Charge transfer with four strictly correlated electrons on 8 sites of a square lattice

A finite lattice model has four electrons, at most two per site. The sites are A (1,0), B (0,1), C (1,1), D (2,1), E (1,2), F (2,2), G (2,3), H (3,3):

    A
  B C D
    E F
      G H

The Coulomb pair energy 120/r is rounded to w = 120, 85, 60, 54, 42, 38, 33 at squared distances r² = 1, 2, 4, 5, 8, 10, 13. A pair on one site has w = 180. For 0 ≤ x ≤ 0.9 the mean occupations are ρ = A 0.3, B 0.7, C x, D 0.9 − x, E 0.1 + x, F 1 − x, G 1 − x, H x. A plan is a mixture of configurations (lists of occupied sites) with these means, and V(x) is the least mean repulsion of any plan.

The pair energies are
    A   B   C   D   E   F   G   H
A 180  85 120  85  60  54  38  33
B     180 120  60  85  54  42  33
C         180 120 120  85  54  42
D             180  85 120  60  54
E                 180 120  85  54
F                     180 120  85
G                         180 120
H                             180

Lower bounds. For a potential u on the sites, let c be the least of repulsion minus summed u over the 266 configurations. Averaging over a plan gives V(x) ≥ c + Σ u_i ρ_i(x), a line of slope u_C + u_E + u_H − u_D − u_F − u_G. Each u below is optimal at the stated x, and a configuration that attains c is in brackets.
1. At x = 0, u = (21, 0, 78, 84, 84, 148, 127, 56) has c = 393 − 296 = 97 (ABFG) and Σuρ = 365.3 − 141x, so V ≥ 462.3 − 141x.
2. At x = 0.9, u = (0, 25, 105, 22, 112, 77, 46, 0) has c = 395 − 183 = 212 (ABEG) and Σuρ = 171.5 + 72x, so V ≥ 383.5 + 72x.
3. Lines 1 and 2 cross at x ≈ 0.37, where u = (0, 4, 82, 63, 73, 112, 81, 25) has c = 393 − 197 = 196 (ABFG) and Σuρ = 259.8 − 76x, so V ≥ 455.8 − 76x.
4. Lines 2 and 3 cross at x ≈ 0.49, where u = (2, 6, 88, 24, 79, 73, 56, 0) has c = 395 − 143 = 252 (ABEG) and Σuρ = 163.3 + 14x, so V ≥ 415.3 + 14x.
5. Lines 2 and 4 cross at x ≈ 0.55, where u = (2, 6, 88, 24, 79, 65, 48, 0) has c = 395 − 135 = 260 (ABEG) and Σuρ = 147.3 + 30x, so V ≥ 407.3 + 30x.
6. Lines 2 and 5 cross at x ≈ 0.57, where u = (2, 20, 102, 24, 107, 79, 48, 0) has c = 395 − 177 = 218 (ABEG) and Σuρ = 173.9 + 58x, so V ≥ 391.9 + 58x.

Upper bounds. At both ends, and wherever the highest line changes, a plan attains it:
x = 0: 0.7 BDFG + 0.2 ADFG + 0.1 AEFG costs 0.7·456 + 0.2·477 + 0.1·477 = 462.3.
Lines 1 and 3, x = 6.5/65 = 0.1: 0.7 BDFG + 0.1 ACFG + 0.1 ADEG + 0.1 AEFH costs 0.7·456 + 0.1·471 + 0.1·413 + 0.1·406 = 448.2.
Lines 3 and 4, x = 40.5/90 = 0.45: 0.35 BCFH + 0.25 BDEG + 0.2 ADEG + 0.1 AEFH + 0.1 BCFG costs 0.35·419 + 0.25·417 + 0.2·413 + 0.1·406 + 0.1·475 = 421.6.
Lines 4 and 5, x = 8/16 = 0.5: 0.4 BCFH + 0.3 BDEG + 0.1 ACEG + 0.1 ADEG + 0.1 AEFH costs 0.4·419 + 0.3·417 + 0.1·477 + 0.1·413 + 0.1·406 = 422.3.
Lines 5 and 6, x = 15.4/28 = 0.55: 0.35 BCFH + 0.35 BDEG + 0.1 ACEG + 0.1 ACEH + 0.1 AEFH costs 0.35·419 + 0.35·417 + 0.1·477 + 0.1·429 + 0.1·406 = 423.8.
Lines 6 and 2, x = 8.4/14 = 0.6: 0.3 BCFH + 0.3 BDEG + 0.2 ACEH + 0.1 ABEG + 0.1 CEFH costs 0.3·419 + 0.3·417 + 0.2·429 + 0.1·395 + 0.1·506 = 426.7.
x = 0.9: 0.6 BCEH + 0.2 ACEH + 0.1 ABEG + 0.1 CEFH costs 0.6·454 + 0.2·429 + 0.1·395 + 0.1·506 = 448.3.
Mixing neighbouring plans attains it in between, so V is exact throughout. Its greatest sag below its end-to-end chord is 33.7, and relative to that the largest gap was 52% with 2 lines, 10% with 3, 2.3% with 4 and 1.4% with 5.

At a kink two potentials are optimal, so their difference stops a combination of counts n from fluctuating:
x | slope | in every optimal plan
0.1 | −141 → −76 | 5n(BC) + 2n(E) − 2n(H) − 3n(F) − 5n(G) = −3, and also n(ADF) = 2
0.45 | −76 → 14 | 45n(CE) + 41n(AB) + 14n(GH) = 100, and also n(CE) = 1
0.5 | 14 → 30 | n(FG) = 1
0.55 | 30 → 58 | 2n(E) + n(BCF) = 3
0.6 | 58 → 72 | 7n(BE) + 5n(C) + 2n(H) = 14, and also n(BCE) = 2
For any bias b between −76 and 14, V(x) − bx is least at x = 0.45.